Delsarte–Yudin bounds for 43 particles on the sphere S³ with the flat-topped repulsion exp(−(r/1.5)⁸)

N = 43 classical particles lie on the unit sphere in ℝ⁴, and r is the chord between two. The energy E sums exp(−(r/1.5)⁸) over all 903 pairs, and E₀ is its minimum. Particles may coincide.

Bounds are rounded outwards (lower ones down, upper ones up). Gaps and the slack on the trial come from the printed bounds.

Write exp(−(r/1.5)⁸) as f(t), with t = x·y = 1 − r²/2. The zonal polynomials of S³ are P₁ = t, P₂ = (4t² − 1)/3, P₃ = 2t³ − t, P₄ = (16t⁴ − 12t² + 1)/5, P₅ = (16t⁵ − 16t³ + 3t)/3, … By the addition theorem, each structure factor S_k = 1 + (2/43) Σ_pairs P_k(t) is a sum of squares. For h = Σ c_k P_k,
E = 924.5 c₀ − 21.5 h(1) + Σ_pairs (f − h) + 21.5 Σ_(k≥1) c_k S_k,
so E₀ ≥ 924.5 c₀ − 21.5 h(1) if h ≤ f and c₁, c₂, … ≥ 0. Numerically f = 0.512 + 0.750 P₁ − 0.0302 P₂ − 0.367 P₃ + 0.0347 P₄ + 0.157 P₅ − 0.0275 P₆ + … The negative P₂ term rules out h = f.

Linear programs find h, and interval arithmetic proves h ≤ f. The dual optimum (uncertified) gives a particle w partners at each contact point t, and its first negative S_k shows the least degree worth trying next.
degree | t (w) with w ≥ 0.01 | f(t) | lower bound | next S_k ≤ −0.002 (k ≤ 20) | seconds
1 | −0.391 (30.9), 1 (11.1) | 0.097, 1 | 302.57 | – | 0.03

The best of 300 descents puts the particles on 4 sites, to within r = 0.02: 3 sites holding 11 and 1 site holding 10. Pairs of sites lie at t = −0.342 (×3), −0.324 (×3). Its S_k start 0.011, 4.8, 19, 9.9, 5.7, 14. Its verified energy gives 302.57 ≤ E₀ ≤ 306.23. Random positions average 462.5, so the correlation energy (the amount that the upper bound saves) is 156.3. Relative to the correlation energy, the gap is 2.3% at degree 1.

A short certificate is exactly
h = 0.3503 + 0.649 P₁,
with h ≤ f proved on 9 subintervals. It has h(1) = 0.9993 against f(1) = 1, so E₀ ≥ 302.36. Its slack on the trial is 3.87. From unrounded values, S₁ supplies 4.1% of that. The table shares out the rest, assigning the trial's pairs to the nearest local minimum of f − h.
t | P₁ | f | h | pairs | share of slack
−0.391 | −0.391 | 0.0966 | 0.0965 | 693 | 92.1%
1 | 1 | 1.0000 | 0.9993 | 210 | 3.8%

The same h gives E₀ ≥ 0.17515N² − 0.49965N for every N.
N | lower | trial's sites × occupancy | upper
41 | 273.94 | 1×11 + 3×10 | 277.48
42 | 287.97 | 2×11 + 2×10 | 291.74
43 | 302.36 | 3×11 + 1×10 | 306.23
44 | 317.10 | 4×11 | 320.94
45 | 332.19 | 1×12 + 3×11 | 336.41

Must particles come close? If all pairs have r ≥ r₀, h ≤ f is only needed there, and degree 20 gives E ≥ 302.76 for r₀ = 0.05, E ≥ 303.34 for r₀ = 0.1 and E ≥ 312.62 for r₀ = 0.2. The last exceeds the upper bound, so every ground state has a pair with r < 0.2.